The order of the levels of a sum of two powers

In the continuum in three dimensions, H = −∇² + V(r) (ħ = 1, mass ½), with V(r) = r − 4/r^(3/2). A level's label starts with its number of radial nodes plus one. In what order do the lowest levels come, and how short a proof does each step have?

Bounds are rounded outwards (lower ones down, upper ones up), and each staircase's heights away from the curve that it bounds, sometimes with an extra margin. Gaps between levels come from the printed numbers.

At a fixed energy ε, w = √r times the radial function obeys w″ = Qw in the variable ln r, with Q = (ℓ + ½)² + r²(V − ε). By Sturm's theorem its zeros count the sector's levels below ε, and raising Q can only remove zeros. So a staircase above Q can prove that one level is below ε, and a staircase below Q that the next is above. The table lists consecutive levels from a validated integration, with the running number of states, not counting spin. It then gives the uncertified kinetic energy, the gap to the next level, between the middles of their intervals and relative to the lower one's kinetic energy, a separating ε, and the fewest steps found for the two staircases, with at most 60 each and round radii.

level | E between | states | ⟨T⟩ | gap | ε | steps
1s | −76.4 and −76.3 | 1 | 230 | 32% | −13 | 5 + 4
2s | −1.93 and −1.92 | 2 | 10.2 | 27% | 0 | 12 + 4
1p | 0.801 and 0.802 | 5 | 3.97 | 37% | 1.5 | 8 + 14
3s | 2.286 and 2.287 | 6 | 4.16 | 18% | 2.8 | 25 + 7
1d | 3.039 and 3.040 | 11 | 2.24 | 7.9% | 3.09 | 50 + 42
2p | 3.216 and 3.217 | 14 | 2.97 | 34% | 3.9 | 10 + 4
1f | 4.2301 and 4.2302 | 21 | 2.17 | 2.2% | – | none found
4s | 4.2771 and 4.2772 | 22 | 3.71 | 10% | – | none found
2d | 4.659 and 4.660 | 27 | 2.49 | – | – | –

Three of these pairs of staircases are written out below. On a step of height ±k², let a be k times its length in ln r. Then y = w′/w becomes k(y + k tanh a)/(k + y tanh a) for +k², and k(y − k tan a)/(k + y tan a) for −k². A finite first step starts w at y = k, and the last step adds a zero if it's entered with y < −k. A wall is an infinitely high step, which starts w at zero or ends the count. Each row gives the radius where a step ends, its height (proved in interval arithmetic), a, the new y and the zeros so far. The proof itself uses unrounded a and y.

For 2s < 0, Q = 0.25 − 4√r + r³, and a staircase above Q must give at least two zeros:
r | height | a | y | zeros
0.0046 | 0.26 | – | 0.5099 | 0
0.0145 | −0.02 | 0.1624 | 0.3060 | 0
0.029 | −0.23 | 0.3324 | 0.1151 | 0
0.052 | −0.43 | 0.3829 | −0.1392 | 0
0.085 | −0.66 | 0.3992 | −0.5195 | 0
0.35 | −0.91 | 1.350 | 3.343 | 1
0.53 | −2.07 | 0.5970 | 0.9169 | 1
1.15 | −2.51 | 1.227 | −1.342 | 1
1.5 | −1.27 | 0.2994 | −2.671 | 1
2 | 2.6 | 0.4639 | −6.987 | 1
3.1 | 23 | 2.102 | 5.634 | 2
∞ | wall | – | – | 2

For 1p > 0, Q = 2.25 − 4√r + r³, and a staircase below Q must give no zeros:
r | height | a | y | zeros
0.21 | 0.426 | – | 0.6527 | 0
0.42 | −0.269 | 0.3595 | 0.3108 | 0
1.95 | −0.824 | 1.394 | −1.634 | 0
∞ | 4.079 | – | k ≈ 2.020 | 0

For 1p < 1.5, Q = 2.25 − 4√r − 1.5r² + r³, and a staircase above Q must give at least one zero:
r | height | a | y | zeros
0.2 | 2.26 | – | 1.503 | 0
0.43 | 0.41 | 0.4901 | 0.8682 | 0
0.66 | −0.57 | 0.3235 | 0.4439 | 0
0.94 | −1.36 | 0.4124 | −0.05682 | 0
1.8 | −2.12 | 0.9459 | −2.194 | 0
2.35 | 0.82 | 0.2414 | −4.646 | 0
3.3 | 14.59 | 1.297 | 28.78 | 1
∞ | wall | – | – | 1

For 3s > 1.5, Q = 0.25 − 4√r − 1.5r² + r³, and a staircase below Q must give at most two zeros:
r | height | a | y | zeros
0.0014 | 0.1 | – | 0.3162 | 0
0.0042 | −0.01 | 0.1099 | 0.2263 | 0
0.009 | −0.13 | 0.2748 | 0.1059 | 0
0.0175 | −0.28 | 0.3519 | −0.08234 | 0
0.0295 | −0.44 | 0.3464 | −0.3369 | 0
0.048 | −0.63 | 0.3864 | −0.7975 | 0
0.084 | −0.92 | 0.5368 | −2.708 | 0
0.295 | −2.03 | 1.790 | 0.3873 | 1
0.42 | −2.54 | 0.5630 | −0.5364 | 1
0.61 | −3.21 | 0.6687 | −2.557 | 1
2.15 | −4.68 | 2.725 | −1.051 | 2
2.65 | −2.62 | 0.3384 | −2.101 | 2
3.3 | 1.81 | 0.2951 | −3.106 | 2
∞ | 12.58 | – | k ≈ 3.547 | 2

For 3s < 2.8, Q = 0.25 − 4√r − 2.8r² + r³, and a staircase above Q must give at least three zeros:
r | height | a | y | zeros
0.00093 | 0.26 | – | 0.5099 | 0
0.0031 | 0.13 | 0.4341 | 0.4165 | 0
0.0061 | 0.03 | 0.1172 | 0.3410 | 0
0.01 | −0.06 | 0.1211 | 0.2661 | 0
0.015 | −0.15 | 0.1570 | 0.1847 | 0
0.0225 | −0.24 | 0.1986 | 0.08003 | 0
0.034 | −0.35 | 0.2442 | −0.06521 | 0
0.048 | −0.49 | 0.2414 | −0.2431 | 0
0.064 | −0.63 | 0.2283 | −0.4603 | 0
0.09 | −0.77 | 0.2992 | −0.8721 | 0
0.295 | −0.97 | 1.169 | 2.941 | 1
0.42 | −2.14 | 0.5168 | 0.9846 | 1
0.52 | −2.76 | 0.3548 | 0.3026 | 1
0.64 | −3.25 | 0.3743 | −0.3805 | 1
0.78 | −3.83 | 0.3872 | −1.280 | 1
1.45 | −4.51 | 1.317 | 7.160 | 2
1.75 | −7.4 | 0.5116 | 2.273 | 2
2.4 | −8.25 | 0.9072 | −0.6958 | 2
2.65 | −7.31 | 0.2679 | −1.547 | 2
2.95 | −5.31 | 0.2471 | −2.563 | 2
3.2 | −2.8 | 0.1361 | −3.533 | 2
3.6 | 3.03 | 0.2050 | −5.396 | 2
4.2 | 16.75 | 0.6309 | −11.80 | 2
5.5 | 72.55 | 2.297 | 9.655 | 3
∞ | wall | – | – | 3

For 1d > 2.8, Q = 6.25 − 4√r − 2.8r² + r³, and a staircase below Q must give no zeros:
r | height | a | y | zeros
0.74 | 1.68 | – | 1.296 | 0
1.05 | 0.22 | 0.1641 | 0.9468 | 0
1.3 | −0.85 | 0.1969 | 0.6332 | 0
1.55 | −1.74 | 0.2320 | 0.2888 | 0
3 | −2.64 | 1.073 | −2.035 | 0
3.8 | 1.12 | 0.2502 | −3.359 | 0
∞ | 12.89 | – | k ≈ 3.590 | 0